A particle in an undecomino

· · · · A B
C D E F G ·
H I J K · ·

A to K are unit squares. Bound the lowest eigenvalue λ of the continuum −∇² in the lettered region, with ψ = 0 on its walls. Where is the coarse lower bound's slack?

Bounds are rounded outwards (lower ones down, upper ones up). Gaps come from the printed bounds.

Enlarging the region lowers λ, so the enclosing 6×3 box gives λ ≥ π²(1/36 + 1/9) ≥ 1.370. Rounding it into a disc of the same area 11 also lowers it (Faber–Krahn), so λ ≥ 2.4048²π/11 ≥ 1.651. Along a wall-to-wall chord of length ℓ, the kinetic energy is at least π²/ℓ² per unit probability. Summed over the axis-parallel chords through a point, 1/ℓ² is 1/25 + 1/4 = 29/100 in C, D, E, F and G; 1/16 + 1/4 = 5/16 in H, I, J and K; 1/4 + 1/4 = 1/2 in A; 1/4 + 1 = 5/4 in B. So λ ≥ 29π²/100 ≥ 2.862.

The inscribed 4×2 rectangle CDEFHIJK gives λ ≤ 5π²/16 ≤ 3.085. A better trial state mixes the normalized ground states of two rectangles, each extended by zero: u₁ on CDEFHIJK (4×2, level 3.085) and u₂ on CDEFG (5×1, level 10.27). Where they overlap, (∫uᵢuⱼ, ∫∇uᵢ·∇uⱼ) is (0.558, 1.60) for u₁u₂. These are rounded to the safe side, and ψ = 50u₁ + u₂ has ∫ψ² ≥ 2556.8 and ∫|∇ψ|² ≤ 7882.77, so λ ≤ 3.084.

Hersch's method gives each shared edge its own number p, and adds p∫ψ² over that edge to the energy on one side and −p∫ψ² on the other, which changes nothing in total. Each square then separates into intervals with these Robin coefficients at their ends (∞ at walls), and λ is at least the lowest square's level. The table gives each interval's two coefficients and its ground state, with rounded constants and coordinates measured within the square, and adds up the exact levels, each rounded down.

square | x ends: ground state | y ends: ground state | level ≥
A | (∞, 2.64): sin(2.40x) | (−1.78, ∞): sinh(1.65(1−y)) | 5.775 − 2.738 = 3.037
B | (−2.64, ∞): sinh(2.61(1−x)) | (∞, ∞): sin(πy) | −6.821 + 9.869 = 3.048
C | (∞, −0.8): sin(0.759x) | (−0.01, ∞): sin(1.56(1−y)) | 0.576 + 2.447 = 3.023
D | (0.8, −0.05): cos(0.751x − 0.82) | (0, ∞): cos(πy/2) | 0.563 + 2.467 = 3.030
E | (0.05, 0.6): cos(0.745x − 0.067) | (0, ∞): cos(πy/2) | 0.555 + 2.467 = 3.022
F | (−0.6, 1.59): sin(0.164(1−x) + 0.10) | (0.28, ∞): sin(1.73(1−y)) | 0.027 + 2.996 = 3.023
G | (−1.59, ∞): sinh(1.41(1−x)) | (∞, 1.78): sin(2.24y) | −1.993 + 5.025 = 3.032
H | (∞, −0.81): sin(0.741x) | (∞, 0.01): sin(1.58y) | 0.548 + 2.487 = 3.035
I | (0.81, −0.06): cos(0.746x − 0.83) | (∞, 0): sin(πy/2) | 0.556 + 2.467 = 3.023
J | (0.06, 0.58): cos(0.743x − 0.081) | (∞, 0): sin(πy/2) | 0.552 + 2.467 = 3.019
K | (−0.58, ∞): sin(1.08(1−x)) | (∞, −0.28): sin(1.37y) | 1.159 + 1.874 = 3.033

Hence λ ≥ 3.019, set by J. Subdividing tightens this. Each row below uses the optimal p on its grid for the lower bound, and Rayleigh–Ritz with piecewise biquadratic functions for the upper one. Graded parts grow as 1:3:5:… from both ends.

parts per side | numbers p | functions | lower | upper | gap/upper | time
1 | 13 | 27 | 3.025 | 3.079 | 1.8% | 9 ms
2 equal | 70 | 141 | 3.042 | 3.059 | 0.56% | 20 ms
4 equal | 316 | 633 | 3.0493 | 3.0559 | 0.22% | 40 ms
8 equal | 1336 | 2673 | 3.0525 | 3.0554 | 0.095% | 0.1 s
8 graded | 1336 | 2673 | 3.0537 | 3.0551 | 0.046% | 0.2 s
16 graded | 5488 | 10977 | 3.05464 | 3.05503 | 0.013% | 0.7 s

The certificate's 3.019 closes 81% of the gap between the chords' 2.862 and the upper bound 3.05503.

With undivided squares, the best p makes all 11 levels equal, and their Lagrange multipliers act as probabilities. On the best trial state the 11 inequalities have a total slack of 3.05503 − 3.025 ≈ 0.030. The shares, uncertified, are:

square | multiplier | trial probability | slack
E | 20.6% | 20.7% | 1.1%
J | 20.7% | 20.6% | 3.1%
D, I (each) | 18.5% | 19.5% | 0.3%
F | 7.4% | 5.9% | 67.4%
K | 5.8% | 5.2% | 7.3%
C, H (each) | 3.9% | 4.2% | <0.1%
G | 0.6% | 0.2% | 19.2%
A | 0.1% | <0.1% | 1.3%
B | <0.1% | <0.1% | <0.1%